Free energy of the three-state Potts antiferromagnet on a two-dimensional net with coordination 2 and 4

The infinite net has sites A and B in each cell (x,y). The bonds are A–B, A–B(−1,0), B–B(0,1) and their translates, where a bare letter means cell 0. Each site has one of the colours a, b, c, and δᵢⱼ is 1 for equal colours and 0 otherwise. The Boltzmann weight has a factor (1/4)^δᵢⱼ for each bond. Z sums these weights on a box of N sites with free boundaries. Bound p = lim (ln Z)/N, which is −βf per site.

Bounds are rounded outwards (lower ones down, upper ones up). Gaps and percentages come from the printed numbers.

Label sublattices by y mod 2, and give the states a, b, c independent probabilities (7/12, 1/3, 1/12) on A₀; (1/14, 5/14, 4/7) on A₁; (1/36, 2/9, 3/4) on B₀; (13/17, 7/34, 1/34) on B₁. By Gibbs–Bogoliubov, p is at least any state's entropy plus its mean log weight, here 0.7619 + 0.1934 ln(1/4), so p ≥ 0.4937.

Order the sites by y, then x, then letter, and write the weight as a product of one factor W per site, which depends on that site and on a few earlier ones, its shield. Summing over the last site turns its W into a number R(shield), and so on backwards, so each site multiplies Z by between min R and max R. Moving a positive factor from some sites in one W to their translates in another leaves p unchanged, and can make R more even. Each site is numbered 0, and its shield 1, 2, … is the first k of its list, but always includes those before the semicolon, with which it interacts.
A: B(−1,0); B(0,−1), B(1,−1), B(2,−1), B(−2,0), B(3,−1), B(−3,0), B(4,−1)
B: A, B(0,−1); B(1,−1), B(−1,0), B(2,−1), B(−2,0), B(3,−1), B(−3,0)
Shield states are listed up to permuting the colours.

With nothing moved, only the sites that interact with site 0 matter.
A: W = (1/4)^δ₀₁, and R = 1/4 + 2 = 9/4 always.
B: W = (1/4)^(δ₀₁ + δ₀₂), so R(aa) = 1/16 + 2 = 33/16, R(ab) = 2×1/4 + 1 = 3/2.
Hence 9/4 × 3/2 ≤ e^(2p) ≤ 9/4 × 33/16, and 0.608 ≤ p ≤ 0.768.

At k = 2, move factors from 1,2 of B to 0,2 of A.
A: W = (1/4)^δ₀₁ · (11/8)^δ₀₂, so R(aa) = 11/32 + 2 = 75/32, R(ab) = 1/4 + 11/8 + 1 = 21/8.
B: W = (1/4)^(δ₀₁ + δ₀₂) · (8/11)^δ₁₂, and R = 1/22 + 2×8/11 = 3/2 always.
Hence 75/32 × 3/2 ≤ e^(2p) ≤ 21/8 × 3/2, and 0.628 ≤ p ≤ 0.686.

At k = 3, move factors from 1,2 of A to 0,3 of B and 1,2 of B to 0,2 of A.
A: W = (1/4)^δ₀₁ · (9/8)^δ₁₂ · (7/5)^δ₀₂, so R(aaa) = R(aab) = 63/160 + 2×9/8 = 423/160, R(aba) = R(abb) = R(abc) = 1/4 + 7/5 + 1 = 53/20.
B: W = (1/4)^(δ₀₁ + δ₀₂) · (8/9)^δ₀₃ · (5/7)^δ₁₂, so R(aaa) = 0.040 + 2×0.714 = 1.468, R(aab) = 0.045 + 0.635 + 0.714 = 1.394, R(aba) = R(abb) = 0.222 + 0.250 + 1 = 1.472, R(abc) = 2×0.250 + 0.889 = 1.389.
Hence, rounding outwards, 423/160 × 1.388 ≤ e^(2p) ≤ 53/20 × 1.473, and 0.650 ≤ p ≤ 0.681.

At k = 4, move factors from 1,2 of A to 0,3 of B; 1,2 of B to 0,2 of A; 1,3 of B to 0,3 of A; 2,3 of B to 4,0 of B and 3,4 of B to 3,1 of A.
A: W = (1/4)^δ₀₁ · (29/26)^δ₁₂ · (15/11)^δ₀₂ · (32/31)^δ₀₃ · (104/103)^δ₁₃, so R(aaaa) = R(aaab) = 0.3963 + 2×1.1262 ≈ 2.649, R(aaba) = R(aabb) = R(aabc) = 0.3802 + 1.1514 + 1.1154 = 2.647, R(abaa) = R(abab) = R(abac) = 0.2606 + 1.3769 + 1.0097 ≈ 2.647, R(abba) = R(abbb) = R(abbc) = 0.250 + 1.408 + 1 = 2.658, R(abca) = R(abcb) = R(abcc) = 0.250 + 1.364 + 1.032 = 2.646.
B: W = (1/4)^(δ₀₁ + δ₀₂) · (26/29)^δ₀₃ · (11/15)^δ₁₂ · (31/32)^(−δ₀₄ + δ₁₃ + δ₂₃) · (103/104)^δ₃₄, so R(aaaa) = 0.039 + 2×0.682 = 1.403, R(aaab) = 1.437, R(aaba) = 1.438, R(aabb) = 1.444, R(aabc) = 0.046 + 0.657 + 0.757 = 1.460, R(abaa) = R(abbb) = 1.421, R(abab) = R(abba) = 1.436, R(abac) = R(abbc) = 1.459, R(abca) = R(abcb) = 1.405, R(abcc) = 1.412.
Hence, rounding outwards, 2.645 × 1.402 ≤ e^(2p) ≤ 2.658 × 1.461, and 0.655 ≤ p ≤ 0.679.

Next, arbitrary moved factors are optimized for each side separately, the lower one by a local search. The upper bound is then the Markov entropy decomposition, which replaces the entropy per site by that of a site given its shield. Gaps are relative to Δ = p − 0.4055, the gain over uniformly random states, which is 0.263 at the midpoint of the best bounds.
k | shield states | p ≥ | p ≤ | gap/Δ | time
1 | 3 | 0.608 | 0.768 | 61% | 0.07 s
2 | 4 | 0.628 | 0.686 | 22% | 0.08 s
3 | 10 | 0.658 | 0.680 | 8.4% | 0.08 s
4 | 28 | 0.6640 | 0.6709 | 2.6% | 0.09 s
5 | 82 | 0.6676 | 0.6702 | 0.99% | 0.1 s
6 | 244 | 0.6680 | 0.6691 | 0.42% | 0.2 s
7 | 730 | 0.66850 | 0.66887 | 0.14% | 0.6 s
8 | 2,188 | 0.66856 | 0.66873 | 0.065% | 4 s

Adding B(2,−1) for A and B(−1,0) for B at k = 4 divides the gap by 3.2, while adding B(4,−1) for A and B(−3,0) for B at k = 8 removes 54% of it. The Bethe approximation, 0.6671, lies 0.56% of Δ below the best lower bound. At k = 6, the upper bound is 0.768 with nothing moved, no better with one-site factors, 0.6728 with pairs, 0.6694 with triples and 0.6691 with four-site factors, as with all factors.

The local distribution that attains the k = 8 upper bound has, uncertified, ⟨δᵢⱼ⟩ = 0.108, against 0.129 in the product state. With the weight (1/4)^(δᵢⱼ) changed to w^(δᵢⱼ), w = 25/102 gives p ≤ 0.66555 and w = 51/200 gives p ≤ 0.67197. As p is convex in ln w, with slope (3/2)⟨δᵢⱼ⟩, chords to p ≥ 0.66856 prove 0.101 ≤ ⟨δᵢⱼ⟩ ≤ 0.115, averaged over bonds. For the entropy s = p − (3/2)⟨δᵢⱼ⟩ ln(1/4) that means 0.878 ≤ s ≤ 0.908, out of ln 3 = 1.099.